Mean-field theory and entanglement in a compass model in a field on a pentagon

Each site has a spin ½ with Pauli matrices X, Y, Z, and a string is a product of these. Is the lowest energy of a product of single-site states also a lower bound on the lowest eigenvalue E₀?
  (a) H = −Z₁Z₂ − X₁X₅ − X₂X₃ − Z₃Z₄ − Y₄Y₅ − Z₁ − Z₂ − Z₃ − Z₄ − Z₅
  (b) H = −X₁X₂ − Y₁Y₅ − Z₂Z₃ − X₃X₄ − Z₄Z₅ − 2Z₁ − 2Z₂ − 2Z₃ − 2Z₄ − 2Z₅

Bounds are rounded outwards (lower ones down, upper ones up). Percentages come from the rounded numbers as printed.

(a) Such a product, with Bloch vectors (xᵢ, yᵢ, zᵢ), has the energy E = −z₁z₂ − x₁x₅ − x₂x₃ − z₃z₄ − y₄y₅ − z₁ − z₂ − z₃ − z₄ − z₅. Each vector has length at most 1, so with one Lagrange multiplier for each site,
  L = 2(x₁² + z₁²) + 2(x₂² + z₂²) + 2(x₃² + z₃²) + 2(y₄² + z₄²) + (x₅² + y₅² + z₅²) ≤ 9,
and completing the squares gives
  2E + L + 5 = (−x₁ + x₅)² + x₁² + (−y₄ + y₅)² + y₄² + (z₅ − 1)² + (1/2)(2x₂ − x₃)² + (3/2)x₃² + (1/2)(2z₁ − z₂ − 1)² + (3/2)(z₂ − 1)² + (1/2)(2z₃ − z₄ − 1)² + (3/2)(z₄ − 1)².
So every product of single-site states, and every mixture of them, has E ≥ −(9 + 5)/2 = −7.

Now allow entanglement, and start from the state with Z₁ = Z₂ = Z₃ = Z₄ = Z₅ = 1. With c = cos θ and s = sin θ, U = exp(iθG/2) has U†PU = cP + i·sPG if P anticommutes with G. Apply U in turn for
  G = X₄Y₅, c₁ = 24/25, s₁ = 7/25
  G = X₁Y₅, c₂ = 24/25, s₂ = −7/25
  G = X₂Y₃, c₃ = 24/25, s₃ = −7/25
Only products of the fixed strings have nonzero means in the starting state, so ⟨Z₁Z₂⟩ = c₂c₃ = 576/625, ⟨X₁X₅⟩ = −c₁s₂ = 168/625, ⟨X₂X₃⟩ = −s₃ = 7/25, ⟨Z₃Z₄⟩ = c₁c₃ = 576/625, ⟨Y₄Y₅⟩ = s₁ = 7/25, ⟨Z₁⟩ = c₂ = 24/25, ⟨Z₂⟩ = ⟨Z₃⟩ = c₃ = 24/25, ⟨Z₄⟩ = c₁ = 24/25, ⟨Z₅⟩ = c₁c₂ = 576/625. This gives ⟨H⟩ = −576/625 − 168/625 − 7/25 − 576/625 − 7/25 − 24/25 − 24/25 − 24/25 − 24/25 − 576/625 = −7.4336. That is 6.2% deeper than the bound on products. So mean-field theory gives no lower bound, and every ground state is entangled.

On any set of mutually anticommuting strings P, Σ⟨P⟩² ≤ 1, because the operator Σ⟨P⟩P has the mean Σ⟨P⟩² and squares to that same number. These inequalities can be added with weights. The weighted sets
  1 × {Z₁Z₂, X₂X₃}
  2 × {X₂X₃, Z₂}
  2 × {X₂X₃, Z₃}
  1 × {X₂X₃, Z₃Z₄}
  1 × {Z₁Z₂, X₁X₅}
  2 × {X₁X₅, Z₁}
  1 × {Z₃Z₄, Y₄Y₅}
  2 × {X₁X₅, Y₄Y₅, Z₅}
  2 × {Y₄Y₅, Z₄}
add up to 2⟨Z₁Z₂⟩² + 5⟨X₁X₅⟩² + 6⟨X₂X₃⟩² + 2⟨Z₃Z₄⟩² + 5⟨Y₄Y₅⟩² + 2⟨Z₁⟩² + 2⟨Z₂⟩² + 2⟨Z₃⟩² + 2⟨Z₄⟩² + 2⟨Z₅⟩² ≤ 14. By Cauchy–Schwarz, with each squared coupling divided by its coefficient in that sum,
  ⟨H⟩² ≤ 14·(1/2 + 1/5 + 1/6 + 1/2 + 1/5 + 1/2 + 1/2 + 1/2 + 1/2 + 1/2) = 854/15,
so all states have ⟨H⟩ ≥ −7.5455.

Hence −7.5455 ≤ E₀ ≤ −7.4336, a gap of 1.5% of the trial energy's depth below the spectrum's mean (at 0). Numerically (uncertified) E₀ ≈ −7.4437, so the lower bound has 91% of the slack.

(b) Here E = −x₁x₂ − y₁y₅ − z₂z₃ − x₃x₄ − z₄z₅ − 2z₁ − 2z₂ − 2z₃ − 2z₄ − 2z₅. With
  L = 2(x₁² + y₁² + z₁²) + 3(x₂² + z₂²) + 3(x₃² + z₃²) + 3(x₄² + z₄²) + 3(y₅² + z₅²) ≤ 14,
we have
  2E + L + 10 = 2(z₁ − 1)² + (1/2)(2x₁ − x₂)² + (5/2)x₂² + (1/2)(2y₁ − y₅)² + (5/2)y₅² + (1/3)(3x₃ − x₄)² + (8/3)x₄² + (1/3)(3z₂ − z₃ − 2)² + (8/3)(z₃ − 1)² + (1/3)(3z₄ − z₅ − 2)² + (8/3)(z₅ − 1)².
So every product of single-site states has E ≥ −(14 + 10)/2 = −12.

Now allow entanglement, and start from the state with Z₁ = Z₂ = Z₃ = Z₄ = Z₅ = 1. Apply U in turn for
  G = Y₁X₅, c₁ = 40/41, s₁ = 9/41
  G = Y₁X₂, c₂ = 40/41, s₂ = −9/41
Then ⟨X₁X₂⟩ = −c₁s₂ = 360/1681, ⟨Y₁Y₅⟩ = s₁ = 9/41, ⟨Z₂Z₃⟩ = ⟨Z₂⟩ = c₂ = 40/41, ⟨X₃X₄⟩ = 0, ⟨Z₄Z₅⟩ = ⟨Z₅⟩ = c₁ = 40/41, ⟨Z₁⟩ = c₁c₂ = 1600/1681, ⟨Z₃⟩ = ⟨Z₄⟩ = 1. This gives ⟨H⟩ = −360/1681 − 9/41 − 40/41 − 40/41 − 2·(1600/1681) − 2·(40/41) − 2 − 2 − 2·(40/41) ≤ −12.1909. That is 1.6% deeper than the bound on products, so the ground state is entangled.

The weighted sets
  2 × {X₁X₂, Z₂}
  1 × {X₁X₂, Z₂Z₃}
  2 × {X₃X₄, Z₃}
  2 × {X₃X₄, Z₄}
  2 × {X₁X₂, Y₁Y₅, Z₁}
  2 × {Y₁Y₅, Z₅}
  1 × {Y₁Y₅, Z₄Z₅}
add up to 5⟨X₁X₂⟩² + 5⟨Y₁Y₅⟩² + ⟨Z₂Z₃⟩² + 4⟨X₃X₄⟩² + ⟨Z₄Z₅⟩² + 2⟨Z₁⟩² + 2⟨Z₂⟩² + 2⟨Z₃⟩² + 2⟨Z₄⟩² + 2⟨Z₅⟩² ≤ 12. By Cauchy–Schwarz,
  ⟨H⟩² ≤ 12·(1/5 + 1/5 + 1 + 1/4 + 1 + 4/2 + 4/2 + 4/2 + 4/2 + 4/2) = 759/5,
so all states have ⟨H⟩ ≥ −12.3208.

Hence −12.3208 ≤ E₀ ≤ −12.1909, a gap of 1.1% of the trial energy's depth below the spectrum's mean (at 0). Numerically E₀ ≈ −12.2795, so the upper bound has 68% of the slack.